At which order in the interaction does each density-matrix bound fail? Disulfane (HSSH) with its H1–S1–S2–H2 dihedral at 120°, (10e, 8o)

The model geometry is C2, with these bond lengths in Å: S1–S2 2.07; S1–H1, S2–H2 1.36. Angle: H1–S1–S2 98°. Dihedral: H1–S1–S2–H2 −91°. From there the two halves turn rigidly about S1–S2, until the dihedral H1–S1–S2–H2 is 120°. H is the Coulomb Hamiltonian of 10 electrons in the 8 active orbitals of a ¹A CASSCF/cc-pVDZ solution, with 12 inner orbitals (6 a, 6 b) kept full. The orbitals listed are the canonical Hartree–Fock orbitals of this H. This finite model is defined by its integrals in double precision, and its lower bounds say nothing about the continuum.

Orbitals (C2 labels; main atomic weights):
1 (a): σ(S1–S2); S 3s 73%, S 3p 14%
2 (b): mixed; S 3s 68%, H 1s 21%
3 (a): σ(S–S, S–H); S 3p 66%, H 1s 31%
4 (b): σ(S–H); S 3p 65%, H 1s 22%
5 (a): σ(S1–S2); S 3p 82%, S 3s 13%
6 (b): σ*(S1–S2); S 3p 88%
7 (b): σ*(S–H); H 1s 52%, S 3p 33%
8 (a): σ*(S–H); H 1s 48%, S 3p 41%

The determinant Φ with occupations |22222000⟩ lies at −796.2199 hartree. E is H's lowest singlet eigenvalue, in millihartree (mEh) from there, and −E will be called the correlation energy. Now let F be Φ's Fock operator and H(λ) = F + λ(H − F), with integrals again in double precision. E(λ) is its lowest singlet eigenvalue minus ⟨Φ|H(λ)|Φ⟩. How do the lower bounds on E(λ)/λ² depend on λ?

Energy bounds are rounded outwards (lower ones down, upper ones up). The gaps and percentages that follow come from the printed numbers.

⟨H⟩ is linear in the one- and two-electron density matrices (the moments), so its minimum under conditions that every state obeys is a lower bound, here certified in interval arithmetic. The minimizing moments are called the optimum. With annihilators a, occupations n = a†a and their total N, ⟨B†B⟩ ≥ 0 for any linear combination B of monomials aa (D), a†a† (Q) or a†a (G). For aaa (T1) or a†aa (T2), the three-electron terms cancel in ⟨B†B + BB†⟩ ≥ 0. The moments are spin-invariant, and obey the sum rules ⟨X(N − 10)⟩ = ⟨XS_z⟩ = 0 for X = 1 or a†a.

The orbital energies are −1028, −880, −570, −544, −446, 210, 401, 415 mEh. As λ → 0, E/λ² tends to the MP2 energy. In it, moving electrons i,j → a,b gives −c(x² + y² − xy)/Δ, with the repulsion integrals x = (i,a|j,b) and y = (i,b|j,a), the rise Δ in orbital energies, and c = 1, 2 or 4 orderings of the indices. The largest terms are:
3,4 → 7,8: (3,7|4,8) = −48 and (3,8|4,7) = −46, so −4×(48² + 46² − 48×46)/1930 = −4.6
5,5 → 6,6: (5,6|5,6) = 65, so −65²/1312 = −3.2
3,5 → 6,6: (3,6|5,6) = −40, so −2×40²/1436 = −2.2
4,5 → 7,8: (4,7|5,8) = −31 and (4,8|5,7) = −31, so −4×(31² + 31² − 31×31)/1806 = −2.1
3,3 → 6,6: (3,6|3,6) = 55, so −55²/1560 = −1.9
4,4 → 8,8: (4,8|4,8) = 57, so −57²/1918 = −1.7
3,3 → 7,7: (3,7|3,7) = 54, so −54²/1942 = −1.5
From unrounded integrals, all terms add up to −37.03 (uncertified).

Bounds on E/λ², from above by the numerically exact full-CI state Ψ, with each gap as a share of that correlation energy. Pauli caps each spin orbital at one electron, and – was not solved.
λ | weight of Φ | upper | D+Pauli | DQ | DG | DQG | DQG+T1 | DQG+T1+T2
1/32 | 0.99998 | −37.404 | −108947 (291171%) | −102.2 (173%) | −45.64 (22%) | −40.03 (7.0%) | −38.948 (4.1%) | –
1/16 | 0.99992 | −37.785 | −55124 (145789%) | −102.5 (171%) | −46.16 (22%) | −40.42 (7.0%) | −39.337 (4.1%) | –
1/8 | 0.9997 | −38.5744 | −28209 (73029%) | −103.2 (168%) | −47.26 (23%) | −41.25 (6.9%) | −40.146 (4.1%) | −38.5748 (0.0010%)
1/4 | 0.9985 | −40.2626 | −14763 (36567%) | −104.8 (160%) | −49.68 (23%) | −43.04 (6.9%) | −41.889 (4.0%) | −40.2641 (0.0037%)
1/2 | 0.9929 | −44.1668 | −8014 (18045%) | −109.0 (147%) | −55.55 (26%) | −47.29 (7.1%) | −45.970 (4.1%) | −44.1743 (0.017%)
1 | 0.955 | −55.1000 | −4478 (8027%) | −129.5 (135%) | −73.97 (34%) | −59.67 (8.3%) | −57.74 (4.8%) | −55.1609 (0.11%)
2 | 0.357 | −113.30 | −2558 (2158%) | −713 (529%) | −175.5 (55%) | −128.38 (13%) | −122.57 (8.2%) | −115.61 (2.0%)
−1/2 | 0.9963 | −31.9822 | −12992 (40523%) | −107.7 (237%) | −38.65 (21%) | −34.66 (8.4%) | −33.732 (5.5%) | −31.9881 (0.018%)
−1 | 0.988 | −28.2091 | −7178 (25346%) | −143.4 (408%) | −34.33 (22%) | −31.27 (11%) | −30.39 (7.7%) | −28.2371 (0.099%)
seconds at λ = 1 | – | – | 0.08 | 0.1 | 0.2 | 0.2 | 0.5 | 3.9

If a gap in E goes as λᵖ, then doubling λ multiplies the gap in E/λ² by 2ᵖ⁻².
conditions | λ | p
D+Pauli | 1/32 to 1/16 | 2 + log₂(55086.215/108909.596) = 1.0
DQ | 1/32 to 1/16 | 2 + log₂(64.715/64.796) = 2.0
DG | 1/32 to 1/16 | 2 + log₂(8.375/8.236) = 2.0
DQG | 1/32 to 1/16 | 2 + log₂(2.635/2.626) = 2.0
DQG+T1 | 1/32 to 1/16 | 2 + log₂(1.552/1.544) = 2.0
DQG+T1+T2 | 1/2 to 1 | 2 + log₂(0.0609/0.0075) = 5.0
To judge by these couplings: D+Pauli fails already at first order; DQ, DG, DQG and DQG+T1 get the second-order (MP2) term wrong; DQG+T1+T2 has an error that falls much faster than λ².

An eigenvalue is the least value of a condition's mean square over B with coefficients of norm 1. These are uncertified, like the moments below (– if above −10⁻⁵).
λ | 1/8 | 1/4 | 1/2 | 1 | 2 | −1/2 | −1
G at the DQ optimum | −0.0026 | −0.010 | −0.043 | −0.22 | −2.0 | −0.044 | −0.18
T1 at the DQG optimum | −0.00002 | −0.00008 | −0.00040 | −0.0027 | −0.080 | −0.00027 | −0.0011
T2 at the DQG optimum | −0.00004 | −0.00018 | −0.00092 | −0.0063 | −0.13 | −0.00062 | −0.0024

At λ = 1/4, the DQ optimum violates G, for example on orbitals 7, 8 [σ*(S–H)]. Take B₁ = a†₇↑a₈↓ and B₂ = a†₈↑a₇↓.
rounded mean of | Ψ | DQ
B₁†B₁ = (1−n₇↑)n₈↓ = n₈↓ − n₇↑n₈↓ | 0.0003 | −0.0004
B₂†B₂ = n₇↓(1−n₈↑) = n₇↓ − n₇↓n₈↑ | 0.0002 | −0.0004
B₁†B₂ = a†₈↓a₇↑a†₈↑a₇↓ = −a†₈↑a†₈↓a₇↓a₇↑ | −0.0002 | −0.0011
The last column's −0.0004 for B₁ is already impossible, and the cross term makes it worse. For B = B₁ + B₂, ⟨B†B⟩ = −0.0004 − 0.0004 − 2×0.0011 = −0.0030, against 0.0001 in Ψ.

At λ = 1/4, the DQG optimum violates T1, for example on orbitals 2 [mixed], 3 [σ(S–S, S–H)], 6 [σ*(S1–S2)] and 7, 8 [σ*(S–H)]. Take B₁ = a₈↑a₇↑a₃↑ and B₂ = a₇↑a₆↑a₂↑ (braces are anticommutators).
rounded mean of | Ψ | DQG
{B₁†, B₁} = n₃↑n₇↑n₈↑ + (1−n₃↑)(1−n₇↑)(1−n₈↑) = 1 − n₃↑ − n₇↑ − n₈↑ + n₃↑n₇↑ + n₃↑n₈↑ + n₇↑n₈↑ | 0.000193 | 0.000238
{B₂†, B₂} = n₂↑n₆↑n₇↑ + (1−n₂↑)(1−n₆↑)(1−n₇↑) | 0.000055 | 0.000012
{B₁†, B₂} = −[n₇↑ + (1−n₇↑)]a†₃↑a†₈↑a₆↑a₂↑ = −a†₃↑a†₈↑a₆↑a₂↑ | −0.000068 | −0.000086
In the last column the cross term's size exceeds the Cauchy–Schwarz limit √(0.000238×0.000012) = 0.000053. For B = B₁ + 2B₂, ⟨B†B + BB†⟩ = 0.000238 + 4×0.000012 − 4×0.000086 = −0.000058, against 0.000141 in Ψ.

At λ = 1/4, the DQG optimum violates T2, for example on orbitals 6 [σ*(S1–S2)] and 7, 8 [σ*(S–H)]. Take B₁ = a†₇↓a₈↑a₆↑ and B₂ = a†₈↓a₇↑a₆↑.
rounded mean of | Ψ | DQG
{B₁†, B₁} = n₆↑(1−n₇↓)n₈↑ + (1−n₆↑)n₇↓(1−n₈↑) = n₇↓ − n₆↑n₇↓ + n₆↑n₈↑ − n₇↓n₈↑ | 0.000221 | 0.000195
{B₂†, B₂} = n₆↑n₇↑(1−n₈↓) + (1−n₆↑)(1−n₇↑)n₈↓ | 0.000210 | 0.000059
{B₁†, B₂} = −[n₆↑ + (1−n₆↑)]a†₈↑a†₈↓a₇↓a₇↑ = −a†₈↑a†₈↓a₇↓a₇↑ | −0.000197 | −0.000156
In the last column the cross term's size exceeds the Cauchy–Schwarz limit √(0.000195×0.000059) = 0.000107. For B = B₁ + B₂, ⟨B†B + BB†⟩ = 0.000195 + 0.000059 − 2×0.000156 = −0.000058, against 0.000037 in Ψ.

At λ = 2, the DQ optimum violates G, for example on orbitals 3 [σ(S–S, S–H)] and 7, 8 [σ*(S–H)]. Take B₁ = a†₇↓a₈↓ and B₂ = a†₃↑a₇↑.
rounded mean of | Ψ | DQ
B₁†B₁ = (1−n₇↓)n₈↓ = n₈↓ − n₇↓n₈↓ | 0.161 | 0.152
B₂†B₂ = (1−n₃↑)n₇↑ = n₇↑ − n₃↑n₇↑ | 0.096 | −0.081
B₁†B₂ = a†₈↓a₇↓a†₃↑a₇↑ = a†₃↑a†₈↓a₇↓a₇↑ | −0.004 | −0.542
The last column's −0.081 for B₂ is already impossible, and the cross term makes it worse. For B = B₁ + B₂, ⟨B†B⟩ = 0.152 − 0.081 − 2×0.542 = −1.013, against 0.249 in Ψ.

At λ = −1, the DG optimum violates Q, for example on orbitals 3 [σ(S–S, S–H)], 5 [σ(S1–S2)] and 6 [σ*(S1–S2)]. Take B₁ = a†₅↑a†₆↑ and B₂ = a†₃↑a†₆↑.
rounded mean of | Ψ | DG
B₁†B₁ = (1−n₅↑)(1−n₆↑) = 1 − n₅↑ − n₆↑ + n₅↑n₆↑ | 0.0010 | 0.0012
B₂†B₂ = (1−n₃↑)(1−n₆↑) = 1 − n₃↑ − n₆↑ + n₃↑n₆↑ | 0.0019 | 0.0010
B₁†B₂ = −(1 − n₆↑)a†₃↑a₅↑ | 0.0011 | 0.0016
In the last column the cross term's size exceeds the Cauchy–Schwarz limit √(0.0012×0.0010) = 0.0011. For B = B₁ − B₂, ⟨B†B⟩ = 0.0012 + 0.0010 − 2×0.0016 = −0.0010, against 0.0007 in Ψ.

The DQ gap is 3.9 times the DG gap with repulsion (λ = 1), and 19 times it with attraction (λ = −1).